A one-dimensional cluster ABCD with contact forces

The real line holds one particle A of mass 2, one particle B of mass 3, one particle C of mass 3 and one particle D of mass 1. H = Σpᵢ²/2mᵢ + Σgᵢⱼδ(xᵢ − xⱼ) over six pairs (ħ = 1), where g(AB) = 0, g(AC) = −1, g(AD) = −3, g(BC) = −2, g(BD) = 1 and g(CD) = −1. Is ABCD stable, and where is the bottom E of its spectrum?

Decimal bounds, including those on the margin of stability, are rounded outwards (lower ones down, upper ones up). Percentages come from the printed bounds.

A pair of reduced mass μ has the cusp exp(−κ|x|), with κ = −μg: κ(AB) = 0 × 6/5 = 0, κ(AC) = 1 × 6/5 = 6/5, κ(AD) = 3 × 2/3 = 2, κ(BC) = 2 × 3/2 = 3, κ(BD) = −1 × 3/4 = −3/4 and κ(CD) = 1 × 3/4 = 3/4. So AC is bound at −½ × 6/5 × 1 = −3/5, AD is bound at −½ × 2 × 3 = −3, BC is bound at −½ × 3 × 2 = −3 and CD is bound at −½ × 3/4 × 1 = −3/8.

Hall–Post: the internal kinetic energy is the sum of the pairs' relative ones with weights (mᵢ + mⱼ)/9, and each weight divides that pair's energy. Dropping the BD repulsion leaves E ≥ −(3/5)/(5/9) − 3/(1/3) − 3/(2/3) − (3/8)/(4/9) = −12339/800 ≥ −15.4238.

Barta: E is at least the least Hψ/ψ of any positive ψ. The product ψ of the six cusps cancels every δ, and decays in each gap at the rate a = Σκ of the pairs spanning it. With vᵢ = −∂ᵢ ln ψ/mᵢ, the twelve orderings up to reflection have
ordering | a | v | Hψ/ψ = −Σ½mv² | probability
ABCD | 16/5, 109/20, 2 | −8/5, −3/4, 23/20, 2 | −591/80 | 0.0463
ABDC | 16/5, 109/20, 99/20 | −8/5, −3/4, 1/2, 33/20 | −609/80 | 0.0187
ACBD | 16/5, 23/4, 2 | −8/5, −17/20, 5/4, 2 | −639/80 | 0.0438
ACDB | 16/5, 23/4, 9/4 | −8/5, −17/20, 7/2, 3/4 | −849/80 | 0.0390
ADBC | 16/5, 6/5, 99/20 | −8/5, 2, −5/4, 33/20 | −879/80 | 0.0849
ADCB | 16/5, 6/5, 9/4 | −8/5, 2, −7/20, 3/4 | −447/80 | 0.1868
BACD | 9/4, 109/20, 2 | −3/4, −8/5, 23/20, 2 | −591/80 | 0.0658
BADC | 9/4, 109/20, 99/20 | −3/4, −8/5, 1/2, 33/20 | −609/80 | 0.0266
BCAD | 9/4, 6/5, 2 | −3/4, 7/20, −2/5, 2 | −51/16 | 0.2988
BDAC | 9/4, 23/4, 99/20 | −3/4, −7/2, 2/5, 33/20 | −897/80 | 0.0252
CABD | 99/20, 23/4, 2 | −33/20, −2/5, 5/4, 2 | −687/80 | 0.0283
CBAD | 99/20, 6/5, 2 | −33/20, 5/4, −2/5, 2 | −687/80 | 0.1358
The least value, in BDAC, proves E ≥ −897/80 = −11.2125. The probabilities go as 1/Πa, and averaging with their unrounded values gives E ≤ −4164/635 ≤ −6.5574.

The v need not be a gradient. Squaring ∂ᵢ + mᵢvᵢ proves E ≥ −max Σ½mv² whenever the separation speeds of two neighbours, before and after their exchange, add up to at least −2g: 0 for AB, 2 for AC, 6 for AD, 4 for BC, −2 for BD and 2 for CD. The optimum rounds to this, with v reversed and negated in mirror images.
ordering | v | Σ½mv²
ABCD | −1.57, −0.77, 1.19, 1.86 | 7.2082
ABDC | −1.75, −0.51, 0.25, 1.58 | 7.2285
ACBD | −1.54, −0.8, 1.24, 1.79 | 7.24005
ACDB | −1.45, −0.47, 3, 0.45 | 7.2376
ADBC | −1.35, 1.8, −0.96, 1.27 | 7.24425
ADCB | −1.91, 1.05, −0.42, 1.35 | 7.1977
BACD | −0.71, −1.51, 0.92, 2.42 | 7.23405
BADC | −0.55, −1.79, 0.94, 1.44 | 7.21005
BCAD | −1.31, 0.37, −0.06, 2.98 | 7.2233
BDAC | −0.38, −3.04, 0.23, 1.25 | 7.23405
CABD | −1.55, −0.29, 1.14, 1.8 | 7.25725
CBAD | −1.39, 0.93, −0.5, 2.35 | 7.20675
In BCAD, for instance, BC has 1.68 + 2.32 = 4 with CBAD, CA has −0.43 + 2.43 = 2 with BACD and AD has 3.04 + 2.96 = 6 with BCDA. Hence E ≥ −7.25725.

For an upper bound, let the rate in a gap depend freely on the two groups that it separates: a = 3.3 for A–BCD, 3 for B–ACD, 4.6 for C–ABD, 2.4 for D–ABC, 5.5 for AB–CD, 5.7 for AC–BD and 1.9 for AD–BC.
ordering | probability | v | Σ½mv² | contacts Σga
ABCD | 0.0655 | −1.65, −11/15, 31/30, 2.4 | 8.011 | −11 − 2.4 = −13.4
ABDC | 0.0342 | −1.65, −11/15, 0.9, 23/15 | 7.461 | 5.5 − 4.6 = 0.9
ACBD | 0.0632 | −1.65, −0.8, 1.1, 2.4 | 8.378 | −3.3 − 11.4 + 2.4 = −12.3
ACDB | 0.0506 | −1.65, −0.8, 2.7, 1 | 8.828 | −3.3 − 5.7 + 3 = −6
ADBC | 0.0989 | −1.65, 1.4, −0.9, 23/15 | 8.444 | −9.9 + 1.9 − 9.2 = −17.2
ADCB | 0.1517 | −1.65, 1.4, −11/30, 1 | 5.404 | −9.9 − 1.9 − 6 = −17.8
BACD | 0.0721 | −1, −1.25, 31/30, 2.4 | 7.544 | −5.5 − 2.4 = −7.9
BADC | 0.0376 | −1, −1.25, 0.9, 23/15 | 6.994 | −16.5 − 4.6 = −21.1
BCAD | 0.2086 | −1, 11/30, −0.25, 2.4 | 4.644 | −6 − 1.9 − 7.2 = −15.1
BDAC | 0.0363 | −1, −2.7, 0.55, 23/15 | 8.974 | 3 − 17.1 − 4.6 = −18.7
CABD | 0.0453 | −23/15, −0.55, 1.1, 2.4 | 8.524 | −4.6 + 2.4 = −2.2
CBAD | 0.1360 | −23/15, 0.9, −0.25, 2.4 | 7.684 | −9.2 − 7.2 = −16.4
The unrounded entries give E ≤ −6.9076, and sums of 3, 8 and 24 such functions give −6.9581, −6.9984 and −7.0140 (1.3 s).

Against E ≤ −7.0140, relative gaps are 120% for Hall–Post, 60% for Barta and 3.0% for the unrounded v, whose bound is −7.2240 (30 ms). Dropping the BD repulsion lowers that to −8.111. Uncertified, the optimum's multipliers (and the trial state) give probability 0.155 (0.186) to BCAD, 0.120 (0.141) to ADCB and 0.147 (0.140) to CBAD, the trial state's three likeliest orderings, while ⟨δ⟩ is 0.93 (1.11) for AB, 1.69 (1.60) for AC, 2.12 (2.07) for AD, 2.83 (2.89) for BC, 0.58 (0.81) for BD and 1.30 (1.24) for CD.

The same bound on the fragments gives thresholds of −6 for AD + BC, at least −4.8820 for B + ACD, at least −3.7167 for D + ABC, at least −3.0410 for A + BCD, at least −3.0001 for C + ABD, −3/5 for AC + BD and −3/8 for AB + CD. So ABCD is stable, by at least 1.0140 and at most 1.2240, against AD + BC.